The best order of 5 unequal parallel dipoles in a linear harmonic trap

5 classical particles move on the x axis: 1 of kind A (moment q = 1, trap energy 0.5x²), 2 of kind B (moment q = 2, trap energy x²), 1 of kind C (moment q = 3, trap energy 1.5x²) and 1 of kind D (moment q = 6, trap energy 3x²). A pair at distance r adds qq′/r³. Find the order in the ground state, and enclose its energy E₀.

Bounds, including the cost of other orders, are rounded outwards (lower ones down, upper ones up), and the closest rival's energy down and its slack up. Percentages come from the printed bounds.

Clusters first. Write each trap energy as kx²/2. The k total 14, so Lagrange's identity bounds the trap energy below by Σ_pairs kk′r²/28, and each pair can be minimized alone.
pair | number | energy | best r | minimum
AB | 2 | (1/14)r² + 2/r³ | 2.112 | 0.5309
AC | 1 | (3/28)r² + 3/r³ | 2.112 | 0.7964
AD | 1 | (3/14)r² + 6/r³ | 2.112 | 1.5927
BB | 1 | (1/7)r² + 4/r³ | 2.112 | 1.0618
BC | 2 | (3/14)r² + 6/r³ | 2.112 | 1.5927
BD | 2 | (3/7)r² + 12/r³ | 2.112 | 3.1855
CD | 1 | (9/14)r² + 18/r³ | 2.112 | 4.7782
So E₀ ≥ 18.84. The sum of a triple's three such pair energies has the minimum (certified as below) ABB 2.679 (×1), ACB 3.526 (×2), ADB 5.983 (×2), ADC 8.143 (×1), BCB 5.383 (×1), BDB 8.728 (×1), BDC 11.432 (×2). Each pair lies in 3 triples, and dividing the total by 3 gives E₀ ≥ 22.27. The 5 clusters of 4, divided by 3, give 26.37.

In a fixed order each pair energy is convex in x′ − x, so it lies above its tangent at trial positions, a constant force 3qq′/r⁴. The particles then decouple. With G the net force on one from the others, minimizing kx²/2 − Gx gives E ≥ E_trial − Σ (kx − G)²/(2k) for that whole order. Take ABDCB at −3.11, −1.9, −0.35, 1.24, 2.64. For each later particle, a row gives the distance, the pair energy and the force on that particle.
A₁ | 1.21, 1.129, 2.799 | 2.76, 0.285, 0.31 | 4.35, 0.036, 0.025 | 5.75, 0.011, 0.005
B₂ | 1.55, 3.222, 6.237 | 3.14, 0.194, 0.185 | 4.54, 0.043, 0.028
D₃ | 1.59, 4.478, 8.449 | 2.99, 0.449, 0.45
C₄ | 1.4, 2.187, 4.686
particle | G | kx | slack
A₁ | −3.139 | −3.11 | 0.00042
B₂ | −3.651 | −3.8 | 0.0056
D₃ | −2.352 | −2.1 | 0.0053
C₄ | 3.973 | 3.72 | 0.011
B₅ | 5.169 | 5.28 | 0.0031
The rows' pair energies sum to 1.461 + 3.459 + 4.927 + 2.187, and the trap adds 18.090. The minimum for ABDCB is therefore in [30.098, 30.124].

trial for ABDCB | lower | upper | gap/E₀
equal spacing 1.4 from −3.1, matched to the equilibrium | 17 | 32 | 50%
equilibrium rounded to 0.1 | 29.91 | 30.16 | 0.83%
equilibrium rounded to 0.01 | 30.098 | 30.124 | 0.086%
equilibrium rounded to 0.001 | 30.12186 | 30.12202 | 0.00053%
Measured from the final upper bound, the cluster bounds leave 37%, 26% and 12%.

The closest rival, ACDBB, taken at −3.02, −1.68, −0.04, 1.44, 2.71, has the unbalanced forces −0.02, 0.128, −0.2, 0.216, −0.124, so it can't go below its energy less its slack, 30.303 − 0.022 = 30.281. Certifying all 30 orders (up to reflection) at their equilibria, in interval arithmetic, took 0.05 s. The table has the lowest 14 and the highest two.
rank | order | spacings | E, at least
1 | ABDCB | 1.21, 1.54, 1.60, 1.39 | 30.12200
2 | ACDBB | 1.34, 1.63, 1.48, 1.26 | 30.302
3 | ABCDB | 1.19, 1.29, 1.57, 1.66 | 30.674
4 | BADCB | 1.09, 1.33, 1.59, 1.39 | 31.041
5 | ABDBC | 1.21, 1.54, 1.45, 1.31 | 31.093
6 | ACBDB | 1.32, 1.25, 1.43, 1.66 | 31.25
7 | ABBDC | 1.19, 1.17, 1.44, 1.71 | 31.37
8 | ADCBB | 1.61, 1.56, 1.24, 1.24 | 31.76
9 | BACDB | 1.06, 1.10, 1.56, 1.66 | 31.76
10 | BBDAC | 1.26, 1.48, 1.28, 1.13 | 32.01
11 | BADBC | 1.08, 1.32, 1.45, 1.31 | 32.02
12 | ADBCB | 1.60, 1.42, 1.22, 1.37 | 32.10
13 | BCADB | 1.37, 1.05, 1.23, 1.65 | 32.33
14 | BABDC | 1.05, 0.99, 1.43, 1.70 | 32.55
29 | CBBAD | 1.26, 1.07, 0.91, 1.21 | 37.42
30 | CBABD | 1.25, 0.91, 0.90, 1.39 | 37.68
The first equilibrium's energy is at most 30.12201. So 30.12200 ≤ E₀ ≤ 30.12201, and the ground state is ABDCB. Any inequivalent order costs at least 0.17 more, about 0.56% of E₀.